Particular solutions in a convex quadrilateral

The vertices are A(0, 0), B(7, 0), C(8, 4) and D(5, 5), anticlockwise. Enclose the lowest eigenvalues of the continuum −∇² with hard walls.

Bounds are rounded outwards (lower ones down, upper ones up), and the relative error ε is rounded up.

In polar coordinates about a corner, with θ = 0 on the next side and continuous across the polygon, write [ν] = J_ν(0.958r) sin νθ. If ν is a multiple of 180°/angle, this vanishes on both adjacent sides. The sum u of the terms below solves −∇²u = 0.958²u exactly, and is fitted to be small on the walls. Every fit starts from an accurate finite-element estimate of the level.

corner | angle | terms | r, θ at (5, 2) | value there
A | 45° | 0.03[4] | 5.385, 21.8° | 0.012
B | 104.04° | 0.9[1.730] + 0.3[3.460] − 1.45[5.190] + 0.57[6.921] | 2.828, 59.0° | 0.450
C | 94.40° | −1.58[1.907] + 0.38[3.814] − 1.2[5.720] + 1.57[7.627] | 3.606, 52.1° | −0.700
D | 116.57° | 2.2[1.544] + 0.84[3.088] − 2.25[4.633] + 0.05[6.177] − 3.12[7.721] | 3.000, 45.0° | 1.239

side | u at its midpoint, corner by corner | proved bound on its size along the side
AB | 0.3990 − 0.3982 = 0.0008 | 0.0085
BC | 0.0011 − 0.0090 = −0.0079 | 0.0086
CD | 0.0001 + 0.0007 = 0.0008 | 0.0065
DA | −0.3032 + 0.3059 = 0.0027 | 0.0066

On the disc of radius 2 about (5, 2), the angular mean of u is 1.001 J₀(0.958r), whose square integrates to 1.001²π×2²(J₀² + J₁²), with J₀ = 0.273 and J₁ = 0.581 at the rim. So ‖u‖ ≥ 2.27. Then ε = (wall maximum)√area/‖u‖ ≤ 0.0086√24/2.27 ≤ 0.019, and Moler–Payne puts a level between 0.958²/(1 ± ε), in [0.900, 0.936]. It is λ₁, since finite elements prove λ₂ ≥ 1.88. Longer sums, with the wavenumber refitted, give:

terms | relative error ε | lower | upper | time
16 | 0.015 | 0.905 | 0.933 | 0.1 s
24 | 0.0033 | 0.9157 | 0.9219 | 0.1 s
32 | 5.7×10⁻⁵ | 0.91876 | 0.91888 | 0.2 s
40 | 1.1×10⁻⁵ | 0.918809 | 0.918830 | 0.2 s
48 | 1.3×10⁻⁶ | 0.9188182 | 0.9188207 | 0.3 s

With one corner left out and all 32 terms placed at the others, ε is 0.0070 without D (ν = 1.544), 0.0024 without B (ν = 1.730), 0.0013 without C (ν = 1.907) and 0.00019 without A (ν = 4).

Higher levels are enclosed in the same way, and numbered by finite-element bounds on their neighbours.

level | the one before ≤ | the next ≥ | ε, 48 terms | enclosure
2 | 0.919 | 2.54 | 1.6×10⁻⁶ | 1.9054260 to 1.9054322
3 | 1.91 | 3.10 | 2.1×10⁻⁶ | 2.577068 to 2.577080
4 | 2.58 | 4.21 | 2.1×10⁻⁶ | 3.144795 to 3.144809